Solvable potentials from below for a cosh-type well on the line

(a) A particle on the line has H = −d²/dx² + V with V = cosh⁴x + sech²x − 20 sech⁴x (ħ²/2m = 1). E₀ < E₁ < … are its levels among even states. Bound the first levels from below, each by its own solvable potential, and enclose the spacing E₁ − E₀.
(b) As in (a), with V = 4 cosh⁴x + sech²x − 20 sech⁴x.

Bounds are rounded outwards (lower ones down, upper ones up). Percentages and bounds on E₁ − E₀ come from the rounded numbers as printed.

(a) Put y = sech²x ∈ (0, 1], so that y′ = −2y tanh x, tanh²x = 1 − y and V = 1/y² + y − 20y².

By the min–max principle, V ≥ V₀ + C everywhere puts each level at least C above the matching level of V₀. The best V₀ can differ for each n.

Level n = 0. The Pöschl–Teller potential V₀ = −5005y/144 has levels eₙ = −(65/12 − 2n)² for n < 65/24, and a continuum from 0. Since
  y²(V − V₀ − 2413/144) = 1 − 2413y²/144 + 5149y³/144 − 20y⁴ = (1 − y)[(y − 1/2)²(4 + 20y) + 35y²/144] ≥ 0
min–max gives E₀ ≥ −4225/144 + 2413/144 = −151/12.

Level n = 1. The Pöschl–Teller potential V₀ = −143y/4 has levels eₙ = −(11/2 − 2n)² for n < 11/4, and a continuum from 0. Since
  y²(V − V₀ − 277/16) = 1 − 277y²/16 + 147y³/4 − 20y⁴ = (y − 1/2)²[(1 − y)(13/4 + 20y) + 3/16] + (y − 3/8)² ≥ 0
min–max gives E₁ ≥ −49/4 + 277/16 = 81/16.

Level n = 2. The Pöschl–Teller potential V₀ = −56y has levels eₙ = −(7 − 2n)² for n < 7/2, and a continuum from 0. Since
  y²(V − V₀ − 51/2) = 1 − 51y²/2 + 57y³ − 20y⁴ = (y − 3/8)²[y(42 − 20y) + 15/4] + (81/16)(y − 11/36)² ≥ 0
min–max gives E₂ ≥ −9 + 51/2 = 33/2.

Upper bounds. The eigenvalues of H on any two-dimensional subspace, its Ritz values, lie above E₀ and E₁ in turn. Take φ = (sech x)^(9/2) and the orthogonal χ = (y − 9/10)φ. Matrix elements are taken as (g, Hh) = ∫(g′h′ + Vgh). Averaging over the normalized φ², ⟨yⁿ⁺¹⟩/⟨yⁿ⟩ = (2n + 9)/(2(n + 5)), so ⟨1/y²⟩ = 48/35, ⟨1/y⟩ = 8/7, ⟨y⟩ = 9/10, ⟨y²⟩ = 33/40, ⟨y³⟩ = 429/560 and ⟨y⁴⟩ = 1287/1792. Then
  (φ, Hφ) = ⟨1/y² + 81/4 − 77y/4 − 20y²⟩ = 48/35 + 81/4 − 693/40 − 33/2 = −3417/280
  (φ, Hχ) = ⟨−9/(10y²) + 1/y − 729/40 + 1863y/40 − 41y²/4 − 20y³⟩ = −216/175 + 8/7 − 729/40 + 16767/400 − 1353/160 − 429/28 = −989/5600
  (χ, Hχ) = ⟨81/(100y²) − 9/(5y) + 6961/400 − 27297y/400 + 769y²/10 − 21y³/4 − 20y⁴⟩ = 972/875 − 72/35 + 6961/400 − 245673/4000 + 25377/400 − 1287/320 − 6435/448 = 379/4000
  ‖χ‖² = ⟨81/100 − 9y/5 + y²⟩ = 81/100 − 81/50 + 33/40 = 3/200
The Ritz values solve (E + 3417/280)(E − 379/60) = 978121/470400, so E₀ ≤ −989/336 − √((15557/1680)² + 978121/470400) < −12.31 and E₁ ≤ −989/336 + √((15557/1680)² + 978121/470400) < 6.43.

So −12.59 ≤ E₀ ≤ −12.31 and 5.06 ≤ E₁ ≤ 6.43, which gives 17.37 ≤ E₁ − E₀ ≤ 19.02. Numerically (not certified) the levels are −12.318, 6.087 and 23.046, so the lower bounds −12.59, 5.06 and 16.50 miss by 1.5%, 5.6% and 36% of the first spacing.

(b) Put y = sech²x ∈ (0, 1], so that y′ = −2y tanh x, tanh²x = 1 − y and V = 4/y² + y − 20y².

Level n = 0. The Pöschl–Teller potential V₀ = −11817y/256 has levels eₙ = −(101/16 − 2n)² for n < 101/32, and a continuum from 0. Since
  y²(V − V₀ − 7977/256) = 4 − 7977y²/256 + 12073y³/256 − 20y⁴ = (1 − y)[20y(y − 5/6)² + (7921/1296)(y − 72/89)² + 1271y²/20736] ≥ 0
min–max gives E₀ ≥ −10201/256 + 7977/256 = −139/16.

Level n = 1. The Pöschl–Teller potential V₀ = −56y has levels eₙ = −(7 − 2n)² for n < 7/2, and a continuum from 0. Since
  y²(V − V₀ − 38) = 4 − 38y² + 57y³ − 20y⁴ = (y − 5/8)²[y(32 − 20y) + 64/7] + (75/112)(y − 4/5)² ≥ 0
min–max gives E₁ ≥ −25 + 38 = 13.

Level n = 2. The Pöschl–Teller potential V₀ = −90y has levels eₙ = −(9 − 2n)² for n < 9/2, and a continuum from 0. Since
  y²(V − V₀ − 225/4) = 4 − 225y²/4 + 91y³ − 20y⁴ = (y − 1/2)²[y(71 − 20y) + 15/4] + 16(y − 7/16)² ≥ 0
min–max gives E₂ ≥ −25 + 225/4 = 125/4.

Upper bounds. Take φ = sech⁶x and the orthogonal χ = (y − 12/13)φ. Averaging over the normalized φ², ⟨yⁿ⁺¹⟩/⟨yⁿ⟩ = 2(n + 6)/(2n + 13), so ⟨1/y²⟩ = 99/80, ⟨1/y⟩ = 11/10, ⟨y⟩ = 12/13, ⟨y²⟩ = 56/65, ⟨y³⟩ = 896/1105 and ⟨y⁴⟩ = 16128/20995. Then
  (φ, Hφ) = ⟨4/y² + 36 − 35y − 20y²⟩ = 99/20 + 36 − 420/13 − 224/13 = −2233/260
  (φ, Hχ) = ⟨−48/(13y²) + 4/y − 432/13 + 1044y/13 − 371y²/13 − 20y³⟩ = −297/65 + 22/5 − 432/13 + 12528/169 − 20776/845 − 3584/221 = −1063/14365
  (χ, Hχ) = ⟨576/(169y²) − 96/(13y) + 5860/169 − 20016y/169 + 22600y²/169 − 339y³/13 − 20y⁴⟩ = 3564/845 − 528/65 + 5860/169 − 240192/2197 + 253120/2197 − 303744/14365 − 64512/4199 = 515312/3548155
  ‖χ‖² = ⟨144/169 − 24y/13 + y²⟩ = 144/169 − 288/169 + 56/65 = 8/845
The Ritz values solve (E + 2233/260)(E − 64414/4199) = 1129969/1953640, so E₀ ≤ 43617/12920 − √((2009539/167960)² + 1129969/1953640) < −8.612 and E₁ ≤ 43617/12920 + √((2009539/167960)² + 1129969/1953640) < 15.365.

So −8.688 ≤ E₀ ≤ −8.612 and 13.000 ≤ E₁ ≤ 15.365, which gives 21.612 ≤ E₁ − E₀ ≤ 24.053. Numerically (not certified) the levels are −8.6222, 14.9899 and 39.8519, so the lower bounds −8.688, 13.000 and 31.250 miss by 0.28%, 8.4% and 36% of the first spacing.